A band-filling lower bound for the infinite-U Hubbard model on the cross-linked ladder at n = 2/3

Spin-½ electrons move on an infinite one-dimensional lattice with sites A and B in each cell, and the operators c are projected so that no site is doubly occupied. Each cell's bonds, with the far end's cell offset in brackets, are of three types:
  α (legs): A–A(1), B–B(1), with t = −1
  β (rungs): A–B, with t = −1
  γ (diagonals): A–B(1), B–A(1), with t = −0.25
Each site has five bonds.

  H = −Σ_bonds t T_ij,

with T_ij = Σ_σ (c†_iσ c_jσ + h.c.) and n_i = n_i↑ + n_i↓. There are n = 2/3 electrons per site, or 4/3 per cell, and e is the ground-state energy per site. How well does Pauli's principle for the projected operators bound e?

Bounds are rounded outwards (lower ones down, upper ones up), and a tiny safety margin can shift even round values. Gaps and percentages come from the printed numbers.

All sites are equivalent, so a ground state averaged over lattice symmetries and spin rotations has ⟨n_iσ⟩ = 1/3. The projected operators obey {c_iσ, c†_jσ} = δ_ij (1 − n_i,−σ), so a level ε of the hopping matrix holds at most 2/3 of an electron of each spin. For any μ,
  e ≥ (2/3)μ + 2 avg f(ε), with f = min(0, τ) and τ = (2/3)(ε − μ),
where avg is the mean over the levels.

At wave number k the levels solve ε² − (4 cos k)ε + 0.875 − cos k + 1.875 cos 2k = 0. Let w sum the products of t over the walks of j steps from A to each site. By j:
    1: −1 on A(−1), B, A(1); −0.25 on B(−1), B(1). Σw² = 3.125.
    2: 3.125 on A; 2 on B(−1), B(1); 1.0625 on A(−2), A(2); 1 on B; 0.5 on B(−2), A(−1), A(1), B(2). Σw² = 2819/128.
The moment M_j = avg ε^j is (−1)^j w at the start, and M_2j = Σw². These and longer walks give M_1 = 0, M_2 = 3.125, M_3 = 3, M_4 = 2819/128, M_5 = 41.875, M_6 ≈ 196.90, M_7 = 63833/128 and M_8 ≈ 1969.7. Numbers marked ≈ are rounded from exact fractions, which the later steps use.

A site's |t| add up to 3.5, so x = ε/3.5 lies in [−1, 1], and any polynomial p(x) ≤ f there gives a bound. It suffices that p ≤ 0 and p ≤ τ, which exact root isolation confirms. The mean of x^j is M_j/3.5^j, shown rounded where it is long.
  μ = 0: τ = (2/3)ε, p = −1.155x² + 1.167x − 0.295, and 0 + 2(−0.295 − 1.155 × 25/98) gives e ≥ −1.1793.
  μ = −0.2: τ = (2/3)ε + 2/15, p = 0.838x⁴ + 0.131x³ − 1.799x² + 0.969x − 0.14, and −2/15 + 2(−0.14 − 1.799 × 25/98 + 0.131 × 24/343 + 0.838 × 0.14676) gives e ≥ −1.0669.
  μ = −0.2: τ = (2/3)ε + 2/15, p = −1.922x⁶ + 0.123x⁵ + 3.376x⁴ + 0.173x³ − 2.625x² + 0.908x − 0.084, and −2/15 + 2(−0.084 − 2.625 × 25/98 + 0.173 × 24/343 + 3.376 × 0.14676 + 0.123 × 0.079729 − 1.922 × 0.10711) gives e ≥ −1.0177.
For the last, with each entry rounded from its exact value:
ε | τ | f | p
−3.5 | −2.200 | −2.200 | −2.459
−2.625 | −1.617 | −1.617 | −1.618
−1.75 | −1.033 | −1.033 | −1.039
−0.875 | −0.450 | −0.450 | −0.465
0 | 0.133 | 0 | −0.084
0.875 | 0.717 | 0 | −0.006
1.75 | 1.300 | 0 | −0.080
2.625 | 1.883 | 0 | −0.051
3.5 | 2.467 | 0 | −0.051

Upper bounds come from trial states. Uncorrelated sites, filled at random, have energy 0. A Fermi sea with one fixed spin direction on each site (a net spin of 0.33 per site) gives e ≤ −0.6963. Matrix-product states of bond dimension 16, 40 and 100 give e ≤ −0.6940, −0.6960 and −0.6963, the last with Sᶻ = 2/3 per cell. A gap is the distance from a lower bound to −0.6963, relative to the energy 0.6963 gained over the uncorrelated sites.

Higher degrees use longer walks:
highest degree allowed | μ | lower bound | gap | seconds
2 | 0 | −1.1793 | 69% | 0.1
4 | −0.2 | −1.0669 | 53% | <0.1
6 | −0.2 | −1.0177 | 46% | 0.1
8 | −0.38 | −0.9895 | 42% | 0.2
12 | −0.26 | −0.9729 | 40% | 0.2
16 | −0.23 | −0.9676 | 39% | 0.3
24 | −0.26 | −0.9632 | 38% | 0.7

Without the projection, the degree-24 bound on the free band is −1.2177, a gap of 75%. The table's last row closes 49% of that.

Anderson's bound instead spreads one cell of H − μN over equivalent terms of an operator h on the sites A0 B0 A1 B1 A2 B2, numbered from 1, and takes its lowest level over all particle numbers. Sites are named by position, so B1 is site B of cell 1. The best weights, at μ = 0.72, round to
  h = 2(T_13 + T_24 + T_35 + T_46)/4 + 0.32(T_12 + T_56)/2 + 0.68 T_34 + 0.5(T_14 + T_23 + T_36 + T_45)/4 − 0.46(n_1 + n_2 + n_5 + n_6)/4 − 0.98(n_3 + n_4)/2.
With 0, 1, 2, … electrons the lowest levels are about 0.00, −1.42, −2.19, −2.461, −2.489, −2.444, −1.44. The proved minimum gives e ≥ [−2.4894 + 0.72 × 4/3]/2 = −0.7647. A separate certificate, not shown, has less rounded coefficients, and its own minimum over all particle numbers gives −0.7645.
Below, n varies, and new upper bounds are from mean-field states.
n | no projection | degree 24 | cluster | upper bound
1/8 | −0.3090 | −0.3084 | −0.3126 | −0.2938
1/4 | −0.5901 | −0.5794 | −0.5722 | −0.5002
1/2 | −1.0092 | −0.9131 | −0.8334 | −0.7179
2/3 | −1.2177 | −0.9632 | −0.7645 | −0.6963
3/4 | −1.3007 | −0.9040 | −0.6920 | −0.6478
7/8 | −1.3925 | −0.6926 | −0.4376 | −0.4063
The cluster beats the degree-24 bound at n = 1/4, 1/2, 2/3, 3/4 and 7/8.

Result: −0.7645 ≤ e ≤ −0.6963, a gap of 9.8%. The lower bound comes from the separate certificate for the cluster.